Weighted clusters for the spin-1/2 XXZ model on a partly bond-decorated kisrhombille lattice, J = (1, 1, 1, 1), Δ = 3

Spins 1/2 sit on the infinite kisrhombille lattice with an extra site on each bond of one kind. Its 2D cell has twelve sites (A, B1, B2, C1 to C3, D1 to D6), and B1(1,0) is B1 shifted by (1,0) cells. Each cell's 24 bonds form four symmetry classes:
class 1, J₁ = 1: A–B1, A–B1(1,0), A–B1(0,1), A–B2, A–B2(1,0), A–B2(1,−1) (original bonds, making a connected net)
class 2, J₂ = 1: B1–D2, B1–D3(0,−1), B1–D6, B2–D1, B2–D4(−1,1), B2–D5 (making three-arm stars)
class 3, J₃ = 1: C1–D2, C1–D5, C2–D4, C2–D6, C3–D1, C3–D3 (making three-site paths)
class 4, J₄ = 1: A–C1, A–C1(1,0), A–C2, A–C2(0,1), A–C3, A–C3(1,−1) (original bonds, making a connected net)
H = Σ J (SˣᵢSˣⱼ + SʸᵢSʸⱼ + Δ SᶻᵢSᶻⱼ) counts each bond once, with Δ = 3 and ħ = 1. Bound the ground-state energy per site, e.

Bounds are rounded outwards (lower ones down, upper ones up). Gaps and percentages come from the printed numbers.

Let t₁, t₂, t₃, t₄ be the means of ⟨SˣSˣ + SʸSʸ⟩ over each class and z₁, z₂, z₃, z₄ those of ⟨SᶻSᶻ⟩ over each class. Then e = 0.5 t₁ + 0.5 t₂ + 0.5 t₃ + 0.5 t₄ + 1.5 z₁ + 1.5 z₂ + 1.5 z₃ + 1.5 z₄. One bond splits by its total Sᶻ, with levels −1.25, −0.25, 0.75. Term by term, e ≥ −2 × 1.25 = −2.5000.

Any state bounds e from above. These repeat a unit along the given cell vectors, perhaps with commuting or disjoint gates on top, so that interval arithmetic can evaluate them on the infinite lattice.
optimized unit | repeated by | e ≤
twelve unentangled spins | (1,0) (0,1) | −1.5 + 10⁻⁶
twelve spins with 24 commuting gates exp(−iθSᶻSᶻ), one a bond, in local axes | (1,0) (0,1) | −1.5449
one 15-site and one 9-site cluster | (1,0) (1,−2) | −1.5333
one 12-site cluster joined by one 4-site and two 3-site gates | (1,0) (0,1) | −1.5418

For Anderson's cluster bound, spread one cell's total couplings, 6 for t₁, 6 for t₂, 6 for t₃, 6 for t₄, 18 for z₁, 18 for z₂, 18 for z₃ and 18 for z₄, over the matching terms in a cluster, to make an operator W. Averaged over its symmetry copies, ⟨W⟩ = 12e in the ground state, so e ≥ λ/12 for its lowest eigenvalue λ. The weights can be tuned, and other terms added with weights that cancel over equivalent places, since neither changes that average. These are six of 50 clusters tried with tuned weights, each the best trade-off of bound and simplicity in its size range, except V, picked as a weaker contrast:
I, C1 with its four neighbours and one further site: C1, D2, D5, A, A(−1,0), B1
II, B1 with five of its six neighbours and two further sites: B1, A, D2, D6, A(−1,0), A(0,−1), C1, C2
III, B1 with its six neighbours and three further sites: B1, D2, D6, D3(0,−1), A, A(−1,0), A(0,−1), C1, C2, C3(0,−1)
IV, D1 with its two neighbours and nine further sites: D1, B2, C3, D3, A(−1,0), B1(0,1), A, A(−1,1), D5, D4(−1,1), C1, C2(−1,1)
V, a class-4 hexagon with six of its 31 neighbours: A, C1, A(−1,0), C3(0,−1), A(0,−1), C2, B2, B2(0,−1), B2(1,−1), D4, D5, D1(0,−1)
VI, D1 with its two neighbours and eleven further sites: D1, B2, C3, D3, A(−1,0), B1(0,1), A, A(−1,1), D5, D4(−1,1), C1, C2(−1,1), C1(0,1), C2(0,1)

The table has certified lower bounds on e, with the number of free weights in brackets. The gap is from a row's best bound to the best trial state's energy, relative to that energy's magnitude, 1.5449.
cluster | sites | bonds by class | equal weights | tuned weights | added pair terms | added four-site terms | gap | seconds
I | 6 | 2+1+2+2 | −1.6193 | −1.6084 (2) | −1.6030 (4) | −1.6021 (15) | 3.7% | 0.2
II | 8 | 3+2+2+4 | −1.5942 | −1.5923 (4) | −1.5909 (8) | −1.5904 (66) | 2.9% | 0.5
III | 10 | 3+3+3+6 | −1.5834 | none free | none free | none free | 2.5% | 0.1
IV | 12 | 5+4+4+6 | −1.5774 | −1.5593 (16) | −1.5592 (42) | not run | 0.93% | 1
V | 12 | 6+3+3+6 | −1.6121 | none free | none free | not run | 4.3% | 0.2
VI | 14 | 5+4+4+8 | −1.5791 | −1.5559 (18) | −1.5557 (58) | not run | 0.70% | 18
On VI, tuned weights close 68% of the gap from −1.5791 and added pair terms 0.58%. The 10 sites of III beat the 12 of V by 0.0287.

Number the sites of III from 1 to 10. Equal weights put 2 for t₁ on 1–5, 1–6, 1–7; 2 for t₂ on 1–2, 1–3, 1–4; 2 for t₃ on 2–8, 3–9, 4–10; 1 for t₄ on 5–8, 5–9, 6–8, 6–10, 7–9, 7–10; 6 for z₁ on 1–5, 1–6, 1–7; 6 for z₂ on 1–2, 1–3, 1–4; 6 for z₃ on 2–8, 3–9, 4–10; 3 for z₄ on 5–8, 5–9, 6–8, 6–10, 7–9, 7–10. For total Sᶻ = 0, 1, 2, 3, 4, W's lowest levels are −14.3797, −19.0001, −12.9690, −6.8023, −0.4868, and no other sector goes below the least of them. Interval Cholesky factorization proves W ≥ −19.0001, so e ≥ −1.5834.

The best lower bound is the table's entry for VI with added pair terms, whose certificate isn't printed. So −1.5557 ≤ e ≤ −1.5449, which is 0.0449 to 0.0557 below the unentangled state's −1.5. Quantum Monte Carlo on 768 sites at temperature 1/40 gives an uncertified −1.5459 ± 0.0002, 91% of the way from the lower bound to the upper.
uncertified mean | optimum of cluster VI | best trial state | difference × coefficient in e
t₁ | −0.0429 | −0.0205 | 0.0112
t₂ | −0.0553 | −0.0534 | 0.0010
t₃ | −0.0824 | −0.0795 | 0.0015
t₄ | −0.0426 | −0.0231 | 0.0098
z₁ | −0.2400 | −0.2425 | −0.0038
z₂ | −0.2408 | −0.2432 | −0.0036
z₃ | −0.2432 | −0.2447 | −0.0023
z₄ | −0.2387 | −0.2407 | −0.0030
The last column adds up to 0.0108, which is cluster VI's gap.

Retuning cluster IV, without added terms, at other values of Δ gives these bounds, beside some of its uncertified means:
Δ | e ≥ | z₁ | z₂ | z₃ | z₄
0 | −0.5707 | −0.03 | −0.04 | −0.07 | −0.04
1 | −0.6969 | −0.11 | −0.11 | −0.13 | −0.11
2 | −1.0896 | −0.23 | −0.23 | −0.23 | −0.22
4 | −2.0444 | −0.24 | −0.24 | −0.25 | −0.24
5 | −2.5355 | −0.25 | −0.25 | −0.25 | −0.25
7 | −3.5254 | −0.25 | −0.25 | −0.25 | −0.25
Used as a trial state at another Δ, the original ground state has energy e + (0.5 z₁ + 0.5 z₂ + 0.5 z₃ + 0.5 z₄)(Δ − 3), which can't be below that row's bound. Since e ≤ −1.5449, Δ = 7 gives 0.5 z₁ + 0.5 z₂ + 0.5 z₃ + 0.5 z₄ ≥ (−3.5254 + 1.5449)/4 ≥ −0.496 and Δ = 2 gives 0.5 z₁ + 0.5 z₂ + 0.5 z₃ + 0.5 z₄ ≤ (−1.0896 + 1.5449)/(−1) ≤ −0.455.